The terms of spin 1 of g¹² with a reversed quadrupole force: a test of Hund's first rule by pair counting

Twelve electrons occupy the 18 states of one l = 4 shell, without spin–orbit coupling. With n_λ the number of pairs of orbital angular momentum λ,
H = 79 n₀ − 100 n₁ − 46 n₂ − 53 n₃ + 23 n₄ + 31 n₅ + 72 n₆ − 2 n₇ − 38 n₈,
scaled and rounded from Coulomb repulsion on a sphere's surface, with the monopole part dropped and the quadrupole part reversed. Bound E, the lowest of the 238 terms of spin 1, and compare it with the term that Hund's rules pick.

Bounds are rounded outwards (lower ones down, upper ones up), the certificate's collected terms down, and the distance to Hund's term down. Gaps and percentages come from the printed numbers.

Hund's term ⁷M occurs once and contains the determinant with m = 4, …, −4 up and m = 4, 3, 2 down. That has n₀ = 1/3, n₁ = 4, n₂ = 5/3, n₃ = 28/3, n₄ = 3, n₅ = 599/39, n₆ = 13/3, n₇ = 290/13 and n₈ = 17/3, so E(⁷M) ≈ −347.82. Likewise m = 4, 3, 2, 1, 0, −1, −2 up and m = 4, 3, 2, 1, 0 down is a ³W state with n₀ = 1/3, n₁ = 3, n₂ = 5/3, n₃ = 743/99, n₄ ≈ 3.24, n₅ ≈ 13.38, n₆ = 184/33, n₇ ≈ 22.12 and n₈ = 358/39, so, from the unrounded numbers, E ≤ −250.4.

Minimizing ⟨H⟩ over mean n_λ ≥ 0, under conditions that every state obeys, bounds E from below. Of the 66 pairs, spin 1 makes Y = n₁ + n₃ + n₅ + n₇ = S(S + 1)/2 + 3·12·10/8 = 46 triplets. So E ≥ −5520.0, at n₁ = 46 and n₂ = 20. The squares of the charge and spin multipoles of rank k ≤ 8 can't be negative: G_k = 12 + 2 Σ R_k n_λ ≥ 0 and G′_k = 36 + 2 (Σ_(λ odd) − 3 Σ_(λ even)) R_k n_λ ≥ 0, with the 6j symbol R_k = 9(−1)^λ{4 4 λ; 4 4 k}. The six holes form pairs too. In a channel of w = 2λ + 1 (singlet) or 3(2λ + 1) (triplet) states, reordering the operators counts h_λ = n_λ + w(1 − 2·12/18) ≥ 0 of them, so n₀ ≥ 1/3, n₁ ≥ 3, n₂ ≥ 5/3, n₃ ≥ 7, n₄ ≥ 3, n₅ ≥ 11, n₆ ≥ 13/3, n₇ ≥ 15 and n₈ ≥ 17/3. With v particles unpaired (the seniority), the quasi-spin Casimir gives n₀ = (12 − v)(8 − v)/36. The levels divide into 4 with v = 2, 46 with v = 4 and 188 with v = 6, so n₀ ≤ 5/3.

Each step imposes the violated condition that raises the bound most. Only the closest runners-up are named, and bounds come from the unrounded minima.
1. G′₈ = 36 − (72930 n₀ + 19448 n₁ + 37128 n₂ + 6188 n₃ + 7140 n₄ + 680 n₅ + 408 n₆ + 17 n₇ + 3 n₈)/12155 is −98.7 there. Imposing G′₈ ≥ 0 gives E ≥ −3739.9, at n₁ ≈ 11.53, n₃ ≈ 34.47 and n₈ = 20. In its place, G₈ (which was −41) would give −3743.4, G₁ (which was −109) would give −3784.8 and n₇ ≥ 15 would give −4050.0.
2. G′₁ = 36 + (60 n₀ − 19 n₁ + 51 n₂ − 14 n₃ + 30 n₄ − 5 n₅ − 3 n₆ + 8 n₇ − 48 n₈)/10 is −130 there. Imposing G′₁ ≥ 0 gives E ≥ −2347.8, at n₁ ≈ 2.85, n₃ ≈ 43.15, n₄ ≈ 16.13 and n₈ ≈ 3.87. In its place, G₈ (which was −24) would give −2700.9, n₅ ≥ 11 would give −3030.7 and n₆ ≥ 13/3 would give −3257.0.
3. Imposing n₅ ≥ 11 gives E ≥ −1720.0, at n₁ ≈ 7.92, n₃ ≈ 27.08, n₄ ≈ 15.19, n₅ = 11 and n₈ ≈ 4.81. In its place, n₆ ≥ 13/3 would give −2074.2.
4. Imposing n₆ ≥ 13/3 gives E ≥ −1446.4, at n₁ ≈ 9.10, n₃ ≈ 25.90, n₄ ≈ 12.76, n₅ = 11, n₆ = 13/3 and n₈ ≈ 2.90. In its place, G₁ (which was −54) would give −1560.6.
5. G₁ = 12 − (20 n₀ + 19 n₁ + 17 n₂ + 14 n₃ + 10 n₄ + 5 n₅ − n₆ − 8 n₇ − 16 n₈)/10 is −54.7 there. Imposing G₁ ≥ 0 gives E ≥ −1281.4, at n₁ ≈ 7.99, n₂ = 65/11, n₃ ≈ 8.61, n₅ = 11, n₆ = 13/3, n₇ ≈ 18.41 and n₈ = 322/33. In its place, n₇ ≥ 15 would give −1325.1.
6. G₃ = 12 − (770 n₀ + 539 n₁ + 167 n₂ − 191 n₃ − 365 n₄ − 245 n₅ + 119 n₆ + 392 n₇ − 196 n₈)/385 is −5.59 there. Imposing G₃ ≥ 0 gives E ≥ −1193.0, at n₁ = 379/69, n₂ = 65/11, n₃ ≈ 11.67, n₅ = 11, n₆ = 13/3, n₇ ≈ 17.84 and n₈ = 322/33. In its place, n₀ ≥ 1/3 would give −1207.2.
7. Imposing n₄ ≥ 3 gives E ≥ −1047.1, at n₁ ≈ 7.075, n₂ = 39/11, n₃ ≈ 9.726, n₄ = 3, n₅ = 11, n₆ = 13/3, n₇ ≈ 18.199 and n₈ = 301/33. In its place, G′₂ (which was −5.0) would give −1142.8.
8. Imposing n₀ ≥ 1/3 gives E ≥ −997.4, at n₀ = 1/3, n₁ = 473/69, n₂ = 35/11, n₃ ≈ 9.996, n₄ = 3, n₅ = 11, n₆ = 13/3, n₇ ≈ 18.149 and n₈ = 302/33. In its place, G₈ (which was −0.67) would give −1023.0.
9. G₈ = 12 + (24310 n₀ − 19448 n₁ + 12376 n₂ − 6188 n₃ + 2380 n₄ − 680 n₅ + 136 n₆ − 17 n₇ + n₈)/12155 is −0.155 there. Imposing G₈ ≥ 0 gives E ≥ −991.8, at n₀ = 1/3, n₁ ≈ 6.70, n₂ = 35/11, n₃ ≈ 10.19, n₄ = 3, n₅ = 11, n₆ = 13/3, n₇ ≈ 18.11 and n₈ = 302/33.
Now all 26 hold. For a certificate, subtract the conditions with rounded multipliers, collect terms, and give all 66 pairs the lowest coefficient:
H ≥ H − 0.29573 G′₁ − 54.227 h₅ − 130.03 h₆ − 14.51 G₁ − 89.314 h₄ − 93.449 h₀ − 36.297 G₈ − 46.005 (Y − 46)
≥ 2954.951 − 59.798 n₀ − 59.799 n₁ − 59.799 n₂ − 59.799 n₃ − 59.799 n₄ − 59.799 n₅ − 59.799 n₆ − 59.799 n₇ − 59.800 n₈
≥ 2954.951 − 66·59.800 ≥ −991.9. The unrounded certificate, which isn't printed, proves the stronger −991.8.

The best S = 1 vector in 328 determinants, with n_λ ≈ 0.45, 5.63, 3.07, 10.19, 3.47, 12.11, 4.37, 18.07, 8.63, gives E ≤ −802.7. Its excess of 189.2 over −991.9 comes from the certificate's terms (multiplier times value in the unrounded state), led by 36.297·1.86 for G₈ (36%), 54.227·1.11 for h₅ (32%), 89.314·0.474 for h₄ (22%), 93.449·0.115 for h₀ (6%) and 130.03·0.0393 for h₆ (3%). The linear program (5 ms) leaves a gap of 42% of 454.8, that vector's distance to ⁷M. For O cubic in the fermion operators, O†O + OO† ≥ 0 has no three-body part. These T1 and T2 conditions (0.1 s) raise the bound to −883.1 (gap 18%).
So −535.3 ≤ E − E(⁷M) ≤ −454.8, with the lower bound from the run with T1 and T2, whose own certificate isn't printed. The trial state proves that ⁷M isn't the ground term.

Lower and upper bounds on the lowest term of each spin, measured from ⁷M:
S | how many | linear program | + T1, T2 | at most
3 | 8 | −289.6 | −210.1 | −163.1
2 | 82 | −552.0 | −422.2 | −249.4
1 | 238 | −644.0 | −535.3 | −454.8
0 | 172 | −679.2 | −557.1 | −410.6
These bounds leave S = 1 or 0 open for the ground state.